Random springs in a harmonic chain of linked squares: the zero-point energy

Atoms of mass 1 (A) and 4 (B) on the infinite chain of linked squares (rings ABAB, each joined to the next by a link between A sites) have one displacement x each. An A site (1/2 of all) has 2 ring bonds and 1 link bond, and a B site has 2 ring bonds. A bond costs ½K(x_i − x_j)², with K = 4 (ring) and 1 (link). Independently, with probability 1/2, each ring bond has its stiffness multiplied by 9.
Bound the quantum ground-state energy per atom, e, with ħ = 1.

Bounds and ranges, including those in percent, are rounded outwards (lower ends down, upper ends up). Gaps and other percentages come from the printed bounds.

Let ξ = 1 or 9 be the factor on a ring bond's stiffness, so that ξ_k = ⟨ξᵏ⟩ = 5, 41, 365, 3281. With D the force-constant matrix in mass-weighted coordinates, e = ½ tr √D per atom. This is 1.0083 to 1.0084 if every ξ = 1, and 2.8392 to 2.8393 if every ξ = 9. It is jointly concave in the ξ's and, as a trace norm, jointly convex in their square roots. By Jensen's inequality, the uniform crystal with ξ = 5 gives e ≤ 2.136, and that with ξ = 4 = ⟨√ξ⟩² gives e ≥ 1.919. Raising one ξ lowers D^(−1/2), and with it the slope of e in any other, so e is also concave in the probability. Two pure domains thus give e ≥ 1/2 × 1.0083 + 1/2 × 2.8392 ≥ 1.923.

At most μ₀ = 1 mode per atom can have ω > 0. The moments μ_k = tr Dᵏ per atom are sums over closed walks on the springs. Staying on one has the weight K(1/m_i + 1/m_j), and stepping to another at the same atom ±K/m. Using one ring bond j times brings a factor ξ_j:
μ₁ = 1/2 + 5ξ₁ = 51/2
μ₂ = 1 + 8ξ₁ + 25ξ₂ + 17ξ₁² = 1491
μ₃ = 2 + 24ξ₁ + 60ξ₂ + 48ξ₁² + 125ξ₃ + 255ξ₁ξ₂ = 101682
μ₄ = 4 + 64ξ₁ + 192ξ₂ + 224ξ₁² + 400ξ₃ + 912ξ₁ξ₂ + 625ξ₄ + 1700ξ₁ξ₃ + 1107ξ₂² + 64ξ₁²ξ₂ + 32ξ₁⁴ = 7446348

Now 2e sums ω over the modes, and μ_k sums ω²ᵏ. By Hölder's inequality, e ≤ ½√(μ₀μ₁) ≤ 2.5249 and e ≥ ½√(μ₁³/μ₂) ≥ 1.6674. Polynomials that are nonnegative for ω ≥ 0 and have no odd power beyond ω, summed over the modes, do better:
(ω − 3)²(ω − 8)²(ω² + 22ω + 145) = ω⁶ − 170ω⁴ + 13465ω² − 63888ω + 83520 ≥ 0, so 127776e ≤ 83520μ₀ + 13465μ₁ − 170μ₂ + μ₃, or e ≤ 2.1530.
ω(ω − 5)²(ω − 9)²(241ω³ + 6748ω² + 66901ω + 246960) = 241ω⁸ − 53117ω⁶ + 4204351ω⁴ − 175695075ω² + 500094000ω ≥ 0, so 1000188000e ≥ 175695075μ₁ − 4204351μ₂ + 53117μ₃ − 241μ₄, or e ≥ 1.8176.

Such polynomials with n double roots need the moments up to μ_2n, and the best roots are Gauss nodes. The moments are exact, from an expansion in the fluctuations of ξ with the listed number of terms.
n | μ_2n/μ_(2n−1) | terms | e ≥ | e ≤ | gap/upper bound | seconds from n − 1 to n
2 | 73.2 | 59 | 1.820 | 2.143 | 15% | 0.002
3 | 79.3 | 177 | 1.918 | 2.068 | 7.3% | 0.002
4 | 82.4 | 479 | 1.932 | 2.041 | 5.3% | 0.003
5 | 83.9 | 1249 | 1.943 | 2.016 | 3.6% | 0.004
6 | 84.8 | 3129 | 1.955 | 2.009 | 2.7% | 0.008
8 | 85.8 | 17256 | 1.964 | 2.000 | 1.8% | 0.05
10 | 86.7 | 91131 | 1.9673 | 1.9919 | 1.2% | 0.3
12 | 87.5 | 469362 | 1.9773 | 1.9910 | 0.69% | 3
14 | 88.2 | 2341645 | 1.9814 | 1.9905 | 0.46% | 14
In all, 1.9814 ≤ e ≤ 1.9905.

The random mixture lies 2.9% to 3.5% above two pure domains. At other probabilities, with n = 13:
probability | μ₁ | μ₂ | e ≥ | e ≤ | excess over domains
0.1 | 9.5 | 295.48 | 1.2047 | 1.2152 | 1.1% to 2.0%
0.25 | 15.5 | 703 | 1.5022 | 1.5138 | 2.4% to 3.3%
0.75 | 35.5 | 2415 | 2.4281 | 2.4365 | 1.9% to 2.4%
0.9 | 41.5 | 3034.68 | 2.6781 | 2.6852 | 0.8% to 1.1%